Is there a gap in a four-state chain with the moves 01 ↔ 10 ↔ 23 and 11 ↔ 30?

Each site of an infinite chain has the states |0⟩, |1⟩, |2⟩, |3⟩, and H = Σhᵢ, where hᵢ acts on 2 consecutive sites as P₁ + P₂ + (1/2)P₃, with orthogonal projectors on
P₁: 2|01⟩ − 3|10⟩ + |23⟩
P₂: |11⟩ − 3|30⟩
P₃: the span of |20⟩, |21⟩
Bound Δ, the infimum of the positive spectrum over all finite defects and domain walls between zero-energy states.

All bounds are rounded outwards (lower ones down, upper ones up). The percentage width comes from the printed bounds.

The moves conserve the count N(1) − N(2) + 2N(3). Up to period 3, the repeating patterns on which no term acts are 0, 2, 3, 13 and 133.

Upper bounds. H maps a finite defect in such patterns only to other shapes and positions of it, and any positive level among these is at least Δ. A search of hundreds of defects for low levels gave these examples:
- …333 0 222… and …333 11 222… form a closed class, which stays in place. On it 10H = [[9,−3], [−3,1]]. Here there is 1 zero mode, and the next level is 1.
- …222 000… cannot move. On it H = 1/2.
- …222 333…, …222 01 333… and …222 10 333… form a closed class, which stays in place. On it 14H = [[1,2,−3], [2,11,−6], [−3,−6,16]]. Here the lowest level is (21 − √413)/28 ≤ 0.02420.

On 3 sites, h₁+h₂ splits the strings on which it acts into connected classes. Those with the lowest nonzero levels are:
001 010 023 100 211 230: [[20,−30,10,0,0,0], [−30,65,−15,−30,0,10], [10,−15,5,0,0,0], [0,−30,0,45,0,−15], [0,0,0,0,42,−21], [0,10,0,−15,−21,68]]/70, characteristic polynomial x²(1960x⁴ − 6860x³ + 8236x² − 3975x + 657), eigenvalues 0 (×2), 0.381, 0.549, 1.07, 1.50
011 030 101 110 123 231 300: [[27,−21,−30,0,0,10,0], [−21,63,0,0,0,0,0], [−30,0,65,−30,10,−15,0], [0,0,−30,52,−15,0,−21], [0,0,10,−15,5,0,0], [10,0,−15,0,0,5,0], [0,0,0,−21,0,0,63]]/70, characteristic polynomial x³(4900x⁴ − 19600x³ + 28045x² − 16890x + 3554), eigenvalues 0 (×3), 0.481, 0.917, 1.08, 1.52
012 102 232 (and 1 more with this spectrum): [[4,−6,2], [−6,9,−3], [2,−3,1]]/14, eigenvalues 0 (×2), 1
020 (and 12 more with this spectrum): 1/2
111 130 301 310 323: [[14,−21,−21,0,0], [−21,63,0,0,0], [−21,0,83,−30,10], [0,0,−30,45,−15], [0,0,10,−15,5]]/70, characteristic polynomial x²(x − 1)(700x² − 1400x + 513), eigenvalues 0 (×2), (70 − √1309)/70, 1, (70 + √1309)/70
201 210 223: [[11,−6,2], [−6,16,−3], [2,−3,1]]/14, characteristic polynomial (2x − 1)(28x² − 42x + 1), eigenvalues (21 − √413)/28, 1/2, (21 + √413)/28

Lower bounds. Let εₘ be the least nonzero level of m consecutive terms with open ends. Terms more than 1 apart commute, so their products are ≥ 0, and ‖h‖ ≤ 1. Squaring the block and adding its translates, as Knabe did, then gives Δ ≥ (mεₘ − 1)/(m − 1), which no length below makes positive. More flexibly, a semidefinite program makes Σᵢⱼhᵢhⱼ/(m − |i − j|) − γΣhᵢ/m + Y⊗1 − 1⊗Y ≥ 0 on the block, where Y acts on the excited states of m − 1 terms, within each class of strings that they connect. Over all translates Y cancels and only distant products are missing, so H² ≥ γH and Δ ≥ γ.
m | largest matrix | εₘ ≥ | in the class of | unknowns in Y | γ | seconds
2 | 7 | 0.0241 | 201 | 4 | fails (≈ −0.11) | 0.03
3 | 20 | 0.0241 | 0201 | 50 | 0.0129 | 0.3
4 | 65 | 0.0241 | 00201 | 553 | 0.0241999 | 1
5 | 209 | 0.0241 | 000111 | – | not run | 0.3

What mattered at m = 4. Each version of that inequality is limited by a worst block state (uncertified), whose products at distance 0, 1, … add up to about the best γ, in units of its energy. With Y = 0 it has 11, 27, 44, 18% of its energy on successive terms (averaged over degenerate states), whereas Y forces equal shares.
version | % of its energy in the leading parts of h | products by distance | γ
Y = 0 | P₃: 63, P₁: 37 | 0.684, −0.876, ≈0, ≈0 | none
no products beyond distance 1 | P₁: 50, P₃: 47, P₂: 3 | 0.763, −0.824 | none
full | P₃: 67, P₁: 33 | 0.6639, −0.6397, ≈0, ≈0 | 0.0241999

So 0.0241999 ≤ Δ ≤ 0.02420, a width of under 0.001% of the upper bound.